A Delsarte–Yudin test of the axes through an eigenspace embedding of the Grassmann graph of 2-dimensional subspaces of GF(3)⁴ as a ground state of 1/(r² + 1) on ℝP³⁸

N = 130 undirected axes in ℝ³⁹ act as classical particles. Two at an angle θ have the distance r = sin θ. The energy E sums 1/(r² + 1) over all 8385 pairs, and E₀ is its minimum. The candidate is the axes through the vertices of the Grassmann graph of 2-dimensional subspaces of GF(3)⁴, which is distance-regular with intersection array {48, 27; 1, 16}, projected on the eigenspace 8 of its adjacency matrix and normalized.

Bounds are rounded outwards (lower ones down, upper ones up). Unlike other decimals, differences from a bound (also as percentages) use its printed value.

A vertex has 48, 81 others at graph distances 1, 2. The eigenvalue equation for the inner products t_i at distance i reads 48t₁ = 8, 1 + 20t₁ + 27t₂ = 8t₁, so they are 1/6, −1/9. Their squares sum to 10/3 over all vertices, which confirms the dimension 130/(10/3) = 39. For axes these inner products are squared.

With t = cos²θ, a pair has f(t) = 1/(2 − t). The zonal polynomials of ℝP³⁸ are P₁ = (39t − 1)/38, P₂ = (1763t² − 246t + 3)/1520, P₃ = (6063t³ − 1935t² + 129t − 1)/4256, … Decimals are calculated from unrounded values, and then rounded.
t | partners n | f | P₁ | P₂ | P₃
1/81 | 81 | 81/161 | −7/513 | 1/6561 | 1711/23560551
1/36 | 48 | 36/71 | 1/456 | −641/393984 | 2711/9455616
So E/N = ½ Σ n f = 744039/22862. The candidate's structure factors S_k = 1 + Σ n P_k are S₁ = 0, S₂ = 23005/24624, S₃ = 1.0196, so it's a 1-design. Any configuration's S_k are sums of squares, and for h = Σ c_k P_k,
2E/N = 130c₀ − h(1) + Σ n (f − h) + Σ_(k≥1) c_k S_k.
A bound needs h ≤ f and c₁, c₂, … ≥ 0.

Interpolating f at its own 1/81, 1/81, 1/36, 1/36 gives Newton coefficients 81/161, 6561/25921, 0.128340119, 0.0650738632, and h = 0.506658854 + 0.262049695 P₁ + 0.125612527 P₂ + 0.0456794263 P₃. It proves E₀/N ≥ 32.46282, and misses the candidate by (c₂S₂ + c₃S₃)/2 ≈ 0.0820.

With S₁ = 0 the 129 partners have the mean t = 7/387, so Jensen's inequality suggests a tangent nearby. At t = 1/55, f = 55/109 and f′ = 3025/11881, so the tangent is h = 234685/463359 + (114950/463359) P₁. The slack f − h = (3025/11881)(t − 1/55)²/(2 − t) is nonnegative on [0, 1). Hence E₀/N ≥ (130c₀ − h(1))/2 = (130 × 234685/463359 − 8965/11881)/2, and
32.544328 ≤ E₀/N ≤ 32.544791.

These bounds differ by 0.000463, which is 0.34% of the 0.135 saved over random positions. Of the slack, 38.2% comes from t = 1/81 and 61.8% from t = 1/36.